Choosing moments to bound the energy of a nine-site piece of the triangular lattice in the Hubbard model

The sites, with one orbital each, lie on a triangular grid:

 1   2       3
   4   5   6   7
 8           9

The 12 nearest-neighbour bonds are 1–2, 4–5–6–7, 1–4, 2–4, 2–5, 3–6, 3–7, 4–8, 6–9 and 7–9. The Hamiltonian is H = −t Σ hᵢⱼ + U Σ nᵢ↑nᵢ↓, where hᵢⱼ = Σσ (c†ᵢσ cⱼσ + h.c.) hops along a bond. Here t = 1 and U = 8, so energies are in units of t.

E₀ is the lowest energy of this finite lattice model with eight electrons. Which of 10 families of constraints raise a lower bound on it most cheaply?

Bounds are rounded outwards (lower ones down, upper ones up), and in the table of candidates, shares between 1.5% and 2% are rounded down. Unless stated otherwise, gaps and percentages come from the printed numbers.

The one-electron levels are −2.922, −2.444, −0.360, −0.186, 0, 1, 1.331, 1.526 and 2.056, so eight free electrons close a shell below a gap of 0.186, at a total of −11.82. With the interaction, the best determinant found, which breaks spin symmetry with |n↑ − n↓| up to 0.94, gives E₀ ≤ −4.052, and a Lanczos vector of spin 0 over 15,876 determinants gives E₀ ≤ −5.319. Their difference, 1.267, serves as the correlation energy.

A ground state makes the matrix ⟨A†B⟩ positive semidefinite for A, B in any list of operators, and has ⟨A†(Σnᵢ − 8)⟩ = 0, so the least ⟨H⟩ under these conditions is a lower bound. The first list has 1, cᵢσ, nᵢ, nᵢ↑nᵢ↓, cᵢ↑cᵢ↓, the spins Sᵢ and their adjoints. Averaging over spin rotations and the symmetry (3↔9) leaves 218 unknown moments, and the bound is −11.513. No state has the optimal moments found. They make site 5 empty, single and double with probabilities p₀ = 0.000, p₁ = 1.000 and p₂ = 0.000, for which Cauchy–Schwarz limits √(⟨h₂₅⟩² + ⟨h₄₅⟩² + ⟨h₅₆⟩²) to √(8p₁)(√p₀ + √p₂) = 0.00, yet they have √(1.141² + 0.502² + 1.107²) = 1.67.

At site 2 the equations of motion are
  [c₂↑, H] = −c₁↑ − c₄↑ − c₅↑ + 8n₂↓c₂↑,
  [n₂↓c₂↑, H] = 8n₂↓c₂↑ − (n₂↓c₁↑ − S⁻₂c₁↓ + c†₁↓c₂↑c₂↓) − (n₂↓c₄↑ − S⁻₂c₄↓ + c†₄↓c₂↑c₂↓) − (n₂↓c₅↑ − S⁻₂c₅↓ + c†₅↓c₂↑c₂↓).
They suggest some of these 10 candidates, each taken together with adjoints, spin-rotated images and i ↔ j:
- Hubbard operators: nᵢ↓cᵢ↑ on the 9 sites
- bond hops: c†ᵢσ cⱼσ′ on the 12 bonds
- spin-dressed electrons: Sᶻᵢcⱼ↑ + S⁻ᵢcⱼ↓ on the 12 bonds
- charge-dressed electrons: nᵢcⱼ↑ on the 12 bonds
- pair-dressed holes: c†ⱼ↓cᵢ↑cᵢ↓ on the 12 bonds
- spin-3/2 operators: S⁺ᵢcⱼ↓ on the 12 bonds
- electron triples: cᵢ↑cᵢ↓cⱼ↑ on the 12 bonds
- distant spin dressings: Sᶻᵢcₖ↑ + S⁻ᵢcₖ↓ on the 10 pairs i, k two bonds apart
- two-site density matrices: ρ ⪰ 0 on the 12 bonds
- three-site density matrices: ρ ⪰ 0 on the 16 connected triples

Each round tries every candidate left. The table gives the share of the remaining gap that it closes, and in brackets the moments that it adds. Of those that close at least 2% and a third of the round's largest share, the best per added moment is kept. A row ends when its family is kept. We stop after six rounds. Figures for sets whose bounds aren't printed use unrounded values.

candidate | round 1 | round 2 | round 3 | round 4 | round 5 | round 6
Hubbard operators | 74% (86) | 65% (56)
bond hops | 67% (357) | 58% (337) | 19% (337) | 7% (288) | 6% (247) | 0% (187)
spin-dressed electrons | 0% (326) | 25% (296) | 48% (402)
charge-dressed electrons | 37% (318) | 20% (288) | 8% (394) | 13% (613) | 24% (783) | 12% (651)
pair-dressed holes | 35% (298) | 10% (278) | 6% (402) | 11% (619) | 23% (794) | 17% (636)
spin-3/2 operators | 0% (250) | 8% (230) | 3% (230) | 16% (106) | 5% (70) | 0.2% (70)
electron triples | 0% (259) | 0.2% (239) | 0% (239) | 0.1% (219) | 1% (219) | 1.5% (112)
distant spin dressings | 0% (251) | 14% (251) | 25% (321) | 41% (548)
two-site density matrices | 38% (30)
three-site density matrices | 71% (956) | 54% (926) | 47% (900) | 50% (742) | 35% (702)

round | added | moments | largest block | seconds for the kept set | E₀ ≥ | gap/correlation energy
1 | two-site density matrices | 248 | 16 | 0.1 | −9.189 | 305%
2 | Hubbard operators | 304 | 16 | 0.1 | −6.674 | 107%
3 | spin-dressed electrons | 706 | 36 | 0.4 | −6.019 | 55%
4 | distant spin dressings | 1254 | 53 | 1.5 | −5.735 | 33%
5 | three-site density matrices | 1956 | 53 | 4.2 | −5.590 | 21%
6 | pair-dressed holes | 2592 | 73 | 8.6 | −5.544 | 18%

The spin-dressed electrons work together with the two-site density matrices: they raise the bound by under 0.001 in round 1, but by 0.951 in round 2. Once the Hubbard operators are in, the gain from bond hops falls from 2.262 to 0.258. Leaving one family out of the final set multiplies its gap by 1.00 (two-site density matrices), 3.6 (Hubbard operators), 2.4 (spin-dressed electrons), 1.32 (distant spin dressings), 1.43 (three-site density matrices) and 1.20 (pair-dressed holes).

Here are some uncertified moments of the optima found, beside the symmetry-averaged trial state's. Some spin correlations are left out.

moment | round 1 | round 2 | round 6 | trial state
⟨n₁⟩ | 0.904 | 0.902 | 0.925 | 0.932
⟨n₂⟩ | 0.845 | 0.910 | 0.850 | 0.859
⟨n₃⟩ | 0.880 | 0.893 | 0.919 | 0.930
⟨n₄⟩ | 0.887 | 0.899 | 0.838 | 0.798
⟨n₅⟩ | 0.921 | 0.850 | 0.868 | 0.852
⟨n₁↑n₁↓⟩ | 0.023 | 0.027 | 0.025 | 0.025
⟨n₂↑n₂↓⟩ | 0.028 | 0.040 | 0.033 | 0.033
⟨n₃↑n₃↓⟩ | 0.022 | 0.025 | 0.024 | 0.024
⟨n₄↑n₄↓⟩ | 0.041 | 0.056 | 0.042 | 0.039
⟨n₅↑n₅↓⟩ | 0.031 | 0.027 | 0.037 | 0.035
⟨h₁₂⟩ | 0.901 | 0.791 | 0.660 | 0.773
⟨h₁₄⟩ | 0.938 | 0.745 | 0.557 | 0.376
⟨h₂₄⟩ | 0.869 | 0.578 | 0.699 | 0.779
⟨h₂₅⟩ | 0.962 | 0.786 | 0.692 | 0.466
⟨h₃₆⟩ | 0.887 | 0.757 | 0.633 | 0.617
⟨S₁·S₂⟩ | – | – | −0.268 | −0.421
⟨S₁·S₄⟩ | – | – | −0.149 | 0.034
⟨S₂·S₄⟩ | – | – | −0.140 | −0.208
⟨S₂·S₅⟩ | – | – | −0.234 | −0.089

The mean occupations per one-electron orbital, each rounded on its own, are:

level | round 1 | round 2 | round 6 | trial state
−2.922 | 1.991 | 1.828 | 1.702 | 1.682
−2.444 | 1.987 | 1.771 | 1.647 | 1.636
−0.360 | 1.447 | 1.178 | 1.110 | 0.990
−0.186 | 1.351 | 1.145 | 1.198 | 1.216
0.000 | 1.048 | 1.075 | 1.002 | 1.000
1.000 | 0.049 | 0.452 | 0.429 | 0.586
1.331 | 0.050 | 0.296 | 0.364 | 0.321
1.526 | 0.046 | 0.154 | 0.320 | 0.310
2.056 | 0.031 | 0.101 | 0.228 | 0.259

With the multipliers checked in interval arithmetic, the families kept give −5.544 ≤ E₀ ≤ −5.319. For other values of U, here is the bracket with the first list and Hubbard operators, and the share of it that one more family closes.

U | −8 | −2 | 1 | 2 | 4 | 16
E₀ ≤ | −35.618 | −16.517 | −10.098 | −8.835 | −7.059 | −4.110
E₀ ≥ | −36.690 | −16.971 | −10.492 | −9.612 | −8.378 | −5.612
bond hops | 12% | 24% | 26% | 21% | 20% | 13%
spin-dressed electrons | 15% | 28% | 70% | 61% | 55% | 57%
charge-dressed electrons | 41% | 30% | 17% | 16% | 18% | 21%
pair-dressed holes | 20% | 22% | 14% | 8% | 6% | 5%
spin-3/2 operators | 0% | 0% | 0% | 0% | 0% | 0%
electron triples | 0% | 0% | 0% | 0% | 0% | 0%
distant spin dressings | 5% | 30% | 47% | 34% | 27% | 30%
two-site density matrices | 5% | 6% | 6% | 5% | 8% | 30%
three-site density matrices | 51% | 52% | 56% | 51% | 49% | 65%